Six quantum particles joined as a network of 11 bonds: bounds from springs

Six distinguishable particles of mass 1 move in the three-dimensional continuum at zero total momentum. They are bonded along 12, 13, 14, 15, 23, 24, 25, 26, 34, 35, 45, and H = Σpᵢ²/2mᵢ + Σ_bonds v(r), with ħ = 1. Bound the ground-state energy E for v = −1/√r and v = r⁴.

Bounds are rounded outwards (lower ones down, upper ones up), and the constants in their formulas in the safe direction. Percentages come from the printed numbers.

If the kinetic energy is at least Σap², with each p conjugate to its bond, then E is at least the sum of the lowest levels e(a) of ap² + v. The naive split divides each particle's 1/2m equally among its bonds. Any springs kr²/2 on the bonds give a split that wastes nothing: if their ground state has ⟨r²⟩ = (3/2)D on a bond, then a = kD²/2 and p = Σₗ⟨rₗ·r⟩pₗ/⟨r²⟩ (optimized Hall–Post). In the tables D, a and e are rounded down in turn, and sums count each bond of a row. For k = 1 the normal modes' z = ω² solve (z − 1)(z − 5)³(z − 6) = 0, and are 1, 5, 5, 5, 6, so Σω = ΣD ≈ 10.16.
bonds | naive a | D | a
12, 23, 24, 25 | 1/8 + 1/10 = 9/40 | 0.875308 | 0.383082
13, 14, 15, 34, 35, 45 | 1/8 + 1/8 = 1/4 | 0.894427 | 0.399999
26 | 1/10 + 1/2 = 3/5 | 1.289897 | 0.831917

For v = −1/√r, scaling gives e(a) ≥ −0.438042/a^(1/3). The best springs obey k ∝ 1/D^(5/4), solved by iteration (0.04 s) and rounded.
bond | naive e | e at k = 1 | tuned k | D | a | e
12 (×4) | −0.7203 | −0.6032 | 1 | 0.8883 | 0.3945 | −0.5973
13 (×6) | −0.6954 | −0.5946 | 0.98 | 0.9016 | 0.3983 | −0.5954
26 | −0.5194 | −0.4658 | 0.33 | 2.1518 | 0.7639 | −0.4792
Summing over bonds gives E ≥ −7.5730 (naive), −6.4462 (k = 1) and −6.4408 (tuned k). Parabolas α + 0.0607 kr²/2 that touch v lie above it, so envelope theory gives Σα + (3/2)Σω ≤ −8.8358 + 14.3481 × √0.0607, and E ≤ −5.3008. A Gaussian with variances sD has ⟨H⟩ ≤ 3.5871/s − 9.5490/s^(1/4), so E ≤ −6.2527 at s = 1.72. Write it as exp(−ρ²/4s). Any function of this hyperradius ρ sees at most −0.95656∇² − 18.391/√ρ in 15 dimensions, the operator that reproduces those terms, so E ≤ −6.2933. A sum of 50 Gaussians reaches −6.3460 (12 s).
Thus −6.4408 ≤ E ≤ −6.3460. Relative to the best upper bound, the three splits fall short by 19%, 1.6% and 1.5%, and the envelope misses by 16%. Tuning the springs closes 5% of the gap left at k = 1.

For v = r⁴, scaling gives e(a) ≥ 3.79967 a^(2/3). The best springs obey k ∝ D, solved by iteration (0.04 s) and rounded.
bond | naive e | e at k = 1 | tuned k | D | a | e
12 (×4) | 1.405 | 2.00419 | 0.76 | 0.995995 | 0.376962 | 1.98279
13 (×6) | 1.507 | 2.06277 | 0.78 | 1.015346 | 0.402061 | 2.06985
26 | 2.703 | 3.36097 | 1 | 1.303126 | 0.849068 | 3.40701
Summing over bonds gives E ≥ 17.365 (naive), 23.75435 (k = 1) and 23.75727 (tuned k). Parabolas α + 3.94 kr²/2 that touch v lie below it, so envelope theory gives Σα + (3/2)Σω ≥ −6.754 + 13.624 × √3.94, and E ≥ 20.288. A Gaussian with variances sD has ⟨H⟩ ≤ 3.4061/s + 177.78 s², so E ≤ 24.057 at s = 0.212. Functions of its hyperradius see at most −0.90830∇² + 0.69718 ρ⁴ in 15 dimensions, so E ≤ 23.964. A sum of 50 Gaussians reaches 23.875 (2.1 s).
Thus 23.75727 ≤ E ≤ 23.875. Relative to the best upper bound, the three splits fall short by 27%, 0.51% and 0.49%, and the envelope misses by 15%. Tuning the springs closes 2% of the gap left at k = 1.